Moment hierarchy for a Kitaev–Heisenberg–Γ-type model on the hyperoctagon lattice, K = (−1, −1, −1, −1), J = −0.2, Γ = 0.2

Spins 1/2 with Pauli matrices σ = (X, Y, Z) sit on the infinite hyperoctagon lattice (the cubic three-coordinated net (10,3)-a). Its 3D cell has twelve sites (A1 to A8, B1 to B4), and B3(−1,1,0) is B3 shifted by (−1,1,0) cells. Each cell's 18 bonds form four symmetry classes:
class 1, K₁ = −1: x-bonds A1–B1, A2–B2, A4–B4, A8–B3(−1,1,0); z-bonds A3–B1, A5–B3, A6–B2, A7–B4 (making three-site paths)
class 2, K₂ = −1: y-bonds A1–A2, A3–A7(0,−1,1), A4–A8, A5–A6(0,−1,1) (making dimers)
class 3, K₃ = −1: x-bonds A3–A5(0,1,0), A6–A7(1,−1,0); z-bonds A1–A8(0,−1,0), A2–A4 (making dimers)
class 4, K₄ = −1: y-bonds B1–B3, B2–B4(1,0,0) (making dimers)
H = Σ K σᵞᵢσᵞⱼ + J Σ σᵢ·σⱼ + Γ Σ (σᵅᵢσᵝⱼ + σᵝᵢσᵅⱼ) counts each bond once, with J = −0.2 and Γ = 0.2. Here γ is the bond's own axis, and α and β are the other two. Bound the ground-state energy per site, e.

Bounds and proved ranges are rounded outwards (lower ends down, upper ends up). Gaps and percentages come from the printed numbers.

Let k₁, k₂, k₃, k₄ be the means of ⟨σᵞσᵞ⟩ over each class, c₁, c₂, c₃, c₄ those of ⟨σ·σ⟩ over each class and g₁, g₂, g₃, g₄ those of ⟨σᵅσᵝ + σᵝσᵅ⟩ over each class. Then e = −(2/3)k₁ − (1/3)k₂ − (1/3)k₃ − (1/6)k₄ − (2/15)c₁ − (1/15)c₂ − (1/15)c₃ − (1/30)c₄ + (2/15)g₁ + (1/15)g₂ + (1/15)g₃ + (1/30)g₄. A symmetry that permutes the bonds' axes permutes X, Y and Z with them, by a rotation that includes time reversal if the permutation is odd. One bond is diagonal in Bell states, with levels 1.6, 0.8, −1.6, −0.8. Term by term, e ≥ −(3/2) × 1.6 = −2.4000.

Any state bounds e from above. These repeat a unit along the given cell vectors, perhaps with commuting or disjoint gates on top, so that interval arithmetic can evaluate them on the infinite lattice.
optimized unit | repeated by | e ≤
twelve unentangled spins | (1,0,0) (0,1,0) (0,0,1) | −0.9 + 10⁻⁶
twelve spins with 18 commuting gates exp(−iθSᶻSᶻ), one a bond, in local axes | (1,0,0) (0,1,0) (0,0,1) | −1.0781
two 12-site clusters | (1,1,−2) (1,0,0) (0,1,0) | −1.0697
two 12-site clusters joined by six 4-site gates | (1,1,−2) (1,0,0) (0,1,0) | −1.1326

The matrix ⟨P†Q⟩ over any list of operators is positive semidefinite in every state. A ground state averaged over symmetries keeps its energy, so entries can be equated under translations and 8 point operations, and many vanish or coincide by spin symmetries and time reversal. Optimizing over the remaining entries, or moments, is a semidefinite program, whose dual certificate is verified in interval arithmetic. Lists are centred on A1 and B1, with 1 included, and reach is the sum of an operator's sites' distances from the centre, in bonds. For example, with A1, B1, A2, A8(0,−1,0) as sites 0 to 3, the matrix's real part includes
P \ Q | X₀ | X₁ | X₂ | iZ₀Y₃ | iZ₀Z₁
X₀ | 1 | k₁ | ⟨X₀X₂⟩ | ⟨Y₀Y₃⟩ | ⟨Y₀Z₁⟩
X₁ | k₁ | 1 | ⟨X₁X₂⟩ | 0 | ⟨Z₀Y₁⟩
X₂ | ⟨X₀X₂⟩ | ⟨X₁X₂⟩ | 1 | 0 | 0
iZ₀Y₃ | ⟨Y₀Y₃⟩ | 0 | 0 | 1 | ⟨Z₁Y₃⟩
iZ₀Z₁ | ⟨Y₀Z₁⟩ | ⟨Z₀Y₁⟩ | 0 | ⟨Z₁Y₃⟩ | 1

rung | operators added (how many at each centre) | moments | e ≥ | relative gap to −1.1326 | seconds
1 | X, Y, Z to reach 1 (12+12); H's own bond strings to reach 1 (15+15) | 67 | −1.3976 | 23% | <0.1
2 | X, Y, Z to reach 2 (30+30); H's own bond strings to reach 3 (45+45) | 1017 | −1.3906 | 23% | 0.3
3 | other Pauli strings on bonds to reach 1 (12+12) | 1377 | −1.3484 | 19% | 0.7
4 | X, Y, Z to reach 5 (243+243); other Pauli strings on bonds to reach 3 (36+36) | 5903 | −1.2770 | 13% | 64
Three-spin products live on connected triples.

Starting from rung 3's −1.3484, each group of operators is either dropped or extended by one shell, and the extensions' gains were used to choose rung 4:
operators | e ≥ if dropped | next reach (how many) | moments | e ≥ if extended
X, Y, Z | −1.3911 | 3 (66+66) | 1959 | −1.3046
H's own bond strings | −1.3767 | not run | – | –
other Pauli strings on bonds | −1.3906 | 3 (36+36) | 2545 | −1.3149
three-spin products | absent | 2 (81+81) | 2385 | −1.3384
Dropping X, Y, Z costs most, 0.0427 or 20% of that rung's gap. Of the extensions that were run, that of X, Y, Z gains most, 0.0438 or 20% of that rung's gap.

Rung 4 raises the −2.4000 found by hand to −1.2770, with a separate certificate that isn't printed. So −1.2770 ≤ e ≤ −1.1326, which is 0.2326 to 0.3770 below the unentangled state's −0.9. Diagonalizing 12 sites with periods (1,0,0) (0,1,0) (0,0,1) gives an uncertified −1.1945. Minimizing and maximizing a mean under rung 3 and e ≤ −1.1326 bounds it too.
symmetry-averaged mean | rung 4, uncertified | best trial state | proved range
k₁ | 0.543 | 0.477 | 0.135 to 0.708
k₂ | 0.542 | 0.461 | −0.128 to 0.927
k₃ | 0.545 | 0.494 | not run
k₄ | 0.543 | 0.490 | not run
c₁ | 0.614 | 0.598 | not run
c₂ | 0.614 | 0.606 | not run
c₃ | 0.630 | 0.681 | not run
c₄ | 0.627 | 0.672 | not run
g₁ | −0.931 | −0.995 | not run
g₂ | −0.925 | −0.835 | not run
g₃ | −0.908 | −0.376 | not run
g₄ | −0.914 | −0.405 | −1.957 to 1.823

At other values of Γ, rung 3 and a state with commuting gates, its repeating unit and angles chosen afresh for each row, give these bounds, beside some of the rung's uncertified means:
Γ | e ≥ | e ≤ | relative gap | g₁ | g₂ | g₃ | g₄
−0.4 | −1.6781 | −1.4765 | 14% | 1.06 | 1.06 | 1.06 | 1.06
−0.2 | −1.3611 | −1.2046 | 13% | 1.05 | 1.05 | 1.05 | 1.05
0 | −1.0837 | −0.9661 | 12% | 0.00 | 0.00 | 0.00 | 0.00
0.4 | −1.6656 | −1.3298 | 25% | −1.07 | −1.07 | −1.07 | −1.07
0.6 | −1.9878 | −1.5822 | 26% | −1.08 | −1.08 | −1.08 | −1.08
1 | −2.6380 | −2.1276 | 24% | −1.09 | −1.09 | −1.09 | −1.09